Young-diagram inequalities for an SU(4) strip with three sites, one triangle and one pentagon per cell

For each n ∈ ℤ, the sites aₙ, bₙ and cₙ have four states (colours), P swaps two sites, and

H = Σₙ [−P(aₙ, bₙ) + P(aₙ, cₙ) + P(bₙ, cₙ) + P(bₙ, aₙ₊₁) + P(cₙ, aₙ₊₂)].

Bound the ground-state energy per cell, e, in exact rationals.

Bounds and percentage ranges are rounded outwards (lower ends down, upper ends up), but values after ≈ are rounded to the nearest. The gap and percentages come from the printed bounds.

Averaged over n, let x = ⟨P(aₙ, bₙ)⟩, y = ⟨P(aₙ, cₙ)⟩, z = ⟨P(bₙ, cₙ)⟩, u = ⟨P(bₙ, aₙ₊₁)⟩ and v = ⟨P(cₙ, aₙ₊₂)⟩, so that e = −x + y + z + u + v. A block here is two groups of sites, with one coupling inside each and one between them. The sum P(A) of all swaps in a group equals Σ(column − row) over the boxes of its Young diagram, which has at most four rows and is written by row lengths. The swaps across are P(A; B) = P(A ∪ B) − P(A) − P(B), and α⊗β → γ gives the diagrams of A, B and A ∪ B. A block's lowest level is a linear inequality on the means, and a linear program combines these.

Single bonds give x ≤ 1, y ≥ −1, z ≥ −1, u ≥ −1 and v ≥ −1, so e ≥ −1 − 1 − 1 − 1 − 1 = −5.

Blocks of three sites:
- 2P(a₁, b₁; c₁) − P(a₁, b₁) is least for [11]⊗[1] → [111], at 2(−3 + 1) − (−1) = −3, tied with [2]⊗[1] → [21], so −x + 2y + 2z ≥ −3 (the last optimum had −5).
Then e = −(1/2)x + (1/2)(−x + 2y + 2z) + u + v ≥ −1/2 − 3/2 − 1 − 1 = −4. An optimal point is x = 1, y = −1, z = 0, u = −1, v = −1. Such blocks of four, five or six gain nothing in x, y, z, u and v alone.

Bring in the uncoupled p = ⟨P(cₙ, aₙ₊₁)⟩, q = ⟨P(bₙ, aₙ₊₂)⟩ and r = ⟨P(aₙ, aₙ₊₂)⟩, which must cancel in the end:
- 3P(a₁, b₁, a₃; c₁) − P(a₁, b₁, a₃) is least for [111]⊗[1] → [1111], at 3(−6 + 3) − (−3) = −6, tied with [21]⊗[1] → [211] and [3]⊗[1] → [31], so −x + 3y + 3z + 3v − q − r ≥ −6.
- P(a₁, b₁, c₁, b₂, c₃; a₃) is least for [221]⊗[1] → [2211], at −5 + 2 = −3, tied with [311]⊗[1] → [3111], so y + u + v + q + r ≥ −3.
- 2P(c₁, a₂; b₁) − P(c₁, a₂) is least for [11]⊗[1] → [111], at 2(−3 + 1) − (−1) = −3, tied with [2]⊗[1] → [21], so 2z + 2u − p ≥ −3.
- P(a₁, b₁, c₁, b₂, c₂; a₃) is least for [221]⊗[1] → [2211], at −5 + 2 = −3, tied with [311]⊗[1] → [3111], so u + v + p + q + r ≥ −3.
Then e = −(17/24)x + (1/24)(−x + 2y + 2z) + (1/4)(−x + 3y + 3z + 3v − q − r) + (1/6)(y + u + v + q + r) + (1/12)(2z + 2u − p) + (7/12)u + (1/12)(u + v + p + q + r) ≥ −17/24 − 1/8 − 3/2 − 1/2 − 1/4 − 7/12 − 1/4 = −47/12 ≈ −3.9167. An optimal point is x = 1, y = −1/3, z = −2/3, u = −1, v = −11/12, p = −1/3, q = −5/12, r = −1/3.

Bring in the uncoupled t = ⟨P(cₙ, bₙ₊₁)⟩, which must cancel in the end:
- 2P(a₂, b₂; c₁) − P(a₂, b₂) is least for [11]⊗[1] → [111], at 2(−3 + 1) − (−1) = −3, tied with [2]⊗[1] → [21], so −x + 2p + 2t ≥ −3.
- 2P(c₁, b₂; a₃) − P(c₁, b₂) is least for [11]⊗[1] → [111], at 2(−3 + 1) − (−1) = −3, tied with [2]⊗[1] → [21], so 2u + 2v − t ≥ −3.
Then e = −(13/20)x + (1/10)(−x + 2y + 2z) + (1/5)(−x + 3y + 3z + 3v − q − r) + (1/20)(−x + 2p + 2t) + (1/5)(y + u + v + q + r) + (1/10)(2z + 2u − p) + (2/5)u + (1/10)(2u + 2v − t) ≥ −13/20 − 3/10 − 6/5 − 3/20 − 3/5 − 3/10 − 2/5 − 3/10 = −39/10 = −3.9. An optimal point is x = 1, y = −2/5, z = −3/5, u = −1, v = −9/10, p = −1/5, q = −1/5, r = −1/2, t = −4/5.

All two-group blocks of up to six among nine consecutive sites (ordered a₁, b₁, c₁, a₂, …), with 24 unknowns, give e ≥ −3.8921 from 16 inequalities, a separate certificate that is not printed. The uncoupled p, q, r and t were picked with hindsight, by trying subsets of the means in this program's certificate.

From above, take products of antisymmetrized blocks. A swap is −1 inside one, and between blocks its mean is the chance of equal colours. Periods of 1, 2, 3 and 4 cells were searched.
- Single sites, repeated every two cells: give colour 1 to a₁, b₁, c₂ and colour 2 to c₁, a₂, b₂. Then x = 1, y = 0, z = 0, u = 0 and v = 0, so e ≤ −1.
- Pairs, repeated every four cells: antisymmetrize b₁a₂ in colours {1, 2}, c₁a₃ in colours {3, 4}, b₂c₂ in colours {1, 2}, b₃a₄ in colours {3, 4}, c₃a₅ in colours {1, 2} and b₄c₄ in colours {3, 4}. Then x = 1/2, y = (2×0 + 2×1/2)/4 = 1/4, z = (2×0 − 2×1)/4 = −1/2, u = (−2×1 + 2×0)/4 = −1/2 and v = (−2×1 + 2×0)/4 = −1/2, so e ≤ −7/4 = −1.75.
- Up to four sites, repeated every four cells: antisymmetrize b₁c₁a₂a₃ in a singlet, b₂c₂b₃a₄ in a singlet and c₃b₄c₄a₅ in a singlet. Then x = 1/4, y = 1/4, z = (−3×1 + 1/4)/4 = −11/16, u = (−3×1 + 1/4)/4 = −11/16 and v = (−3×1 + 1/4)/4 = −11/16, so e ≤ −33/16 = −2.0625.

Numerically, weighted clusters of 8 sites certify e ≥ −3.531 (0.9 s for the best cluster tried), and a matrix-product state of bond dimension 32 certifies e ≤ −2.991 (16 s). The gap between the rational bounds −3.8921 (from all two-group blocks) and −33/16 is 1.83, about 49% of the best upper bound's depth below the infinite-temperature energy of 0.75. By the numerical bounds, the rational lower bound's own error is 19 to 50% of that gap.

The matrix-product state has x = 0.742, y = −0.212, z = −0.687, u = −0.649, v = −0.702, p = −0.220, q = −0.306, r = 0.023 and t = −0.350 (uncertified).

With coupling J on the y, z, u and v bonds, e = −x + Jy + Jz + Ju + Jv. Keep to coupled pairs. Other blocks then matter too:
- P(c₁, b₂, b₃, c₃; a₃) is least for [211]⊗[1] → [2111], at −5 + 2 = −3, so x + y + u + v ≥ −3.

J | optimal x, y, z, u, v | e ≥
0 to 2 | 1, 0, −1, −1, −1 | −1 − 3J
2 to 4 | −1/3, −2/3, −1, −1, −1 | 1/3 − (11/3)J